The one-dimensional exponential model of [He–H–H–H]⁺

Four electrons on a continuous line repel by w(r) = exp(−r/3), in atomic units. Fixed nuclei of charges 2, 1, 1 and 1 at x = −4, −1, 2 and 4 attract each with v(x) = −2 exp(−|x + 4|/3) − exp(−|x + 1|/3) − exp(−|x − 2|/3) − exp(−|x − 4|/3). E is the lowest singlet, and E′ the second singlet. Nuclear repulsion is not included.

Bounds, including those on v and orbital energies, are rounded outwards (lower ones down, upper ones up). Gaps come from the printed numbers.

Cutting the line at ±14 with Neumann conditions can only lower E, and v ≥ −0.092 outside. With one, two, three or four electrons out there, their repulsion dropped and the rest bounded as below, the energy is at least −5.139 − 0.092 = −5.231, −3.846 − 2 × 0.092 = −4.030, −2.148 − 3 × 0.092 = −2.424 or −4 × 0.092 = −0.368. So a lower bound for |x| < 14 holds on the whole line, up to −5.231.

At the nuclei, v(−4) = −2 − exp(−1) − exp(−2) − exp(−8/3) = −2.573, v(−1) = −2 exp(−1) − 1 − exp(−1) − exp(−5/3) = −2.293, v(2) = −2 exp(−2) − exp(−1) − 1 − exp(−2/3) = −2.152 and v(4) = −2 exp(−8/3) − exp(−5/3) − exp(−2/3) − 1 = −1.841. Inside the cuts, orbitals 1 to 5 have energies of at least −2.148, −1.940, −1.749, −1.441, −1.195. Dropping w gives E ≥ −2 × 2.148 − 2 × 1.940 = −8.176.

A preliminary trial state gives E ≤ −6.01. Bazley's inequality w ≥ P[P(w + c)⁻¹P]⁻¹P − c holds for any projection P and shift c > 0. If P keeps the orbital products with energy under the cutoff −6.01 + 6c, all others stay at or above −6.01, and a finite matrix gives the bound. Projected singly, the pairs in the orbitals (1,1,2,2), even or odd under exchange, would trade means for harmonic means:
pair | number | ⟨w⟩ | 1/⟨1/(w + 0.02)⟩ − 0.02
(1,1) even | 1 | 0.634 | 0.538
(1,2) odd | 3 | 0.421 − 0.102 ≈ 0.319 | 0.248
(1,2) even | 1 | 0.421 + 0.102 ≈ 0.523 | 0.355
(2,2) even | 1 | 0.495 | 0.320
First order is about −8.176 + 0.634 + 3 × 0.319 + 0.523 + 0.495 ≈ −5.567. The cutoff −5.89 keeps 127 singlets and gives −6.028. The best trial state's main configurations in the first eight orbitals have these uncertified weights.
orbitals | energy | in that matrix's lowest state | in the best trial state
(1,1,2,2) | −2 × 2.148 − 2 × 1.940 = −8.176 | 0.3693 | 0.3683
(1,1,2,3) | −2 × 2.148 − 1.940 − 1.749 = −7.985 | 0.2892 | 0.2893
(1,1,2,4) | −2 × 2.148 − 1.940 − 1.441 = −7.677 | 0.1283 | 0.1285
(1,2,2,3) | −2.148 − 2 × 1.940 − 1.749 = −7.777 | 0.0888 | 0.0850
(1,1,2,5) | −2 × 2.148 − 1.940 − 1.195 = −7.431 | 0.0228 | 0.0230
(1,2,3,3) | −2.148 − 1.940 − 2 × 1.749 = −7.586 | 0.0189 | 0.0187
(1,2,2,5) | −2.148 − 2 × 1.940 − 1.195 = −7.223 | 0.0142 | 0.0142
all others | – | 0.0685 | 0.0730

Rayleigh–Ritz with walls at ±14 gives upper bounds, and gaps are relative to w's effect, 2.16.
c | cutoff | Neumann states | lower | upper | gap | time
0.02 | −5.89 | 127 | −6.0273 | −6.0192 | 0.38% | 70 ms
0.15 | −5.11 | 369 | −6.0240 | −6.0206 | 0.16% | 0.14 s
0.3 | −4.21 | 968 | −6.0228 | −6.0209 | 0.088% | 0.48 s
So −6.0228 ≤ E ≤ −6.0209. Removing electrons in turn (the least spin is lowest, by Lieb–Mattis) leaves [He–H–H–H]²⁺ in [−5.13789, −5.13751], costing 0.88301 to 0.88529, then [He–H–H–H]³⁺ in [−3.84594, −3.84593], costing 1.29157 to 1.29196, then [He–H–H–H]⁴⁺ in [−2.14790, −2.14789], costing 1.69803 to 1.69805.

The same method encloses the other state.
state | bound without w (inside the cuts) | main orbitals and weight | lower | upper | minus E
second singlet | −7.985 | (1,1,3,3), 44% | −5.7685 | −5.7667 | [0.2524, 0.2561]

Moving the four nuclei gives:
spacings | nuclear repulsion | that plus E | E′ − E
2, 2, 1 | 3.5296 | [−3.7476, −3.7452] | [0.4192, 0.4246]
2.5, 2.5, 1.5 | 2.7808 | [−3.8095, −3.8066] | [0.3281, 0.3339]
3, 3, 2 | 2.21557 | [−3.8073, −3.8053] | [0.2524, 0.2561]
3.5, 3.5, 2.5 | 1.7824 | [−3.7806, −3.7780] | [0.1901, 0.1960]
4.5, 4.5, 3.5 | 1.1809 | [−3.7091, −3.7053] | [0.1068, 0.1155]
So along this path the total has a local minimum between (2, 2, 1) and (3.5, 3.5, 2.5).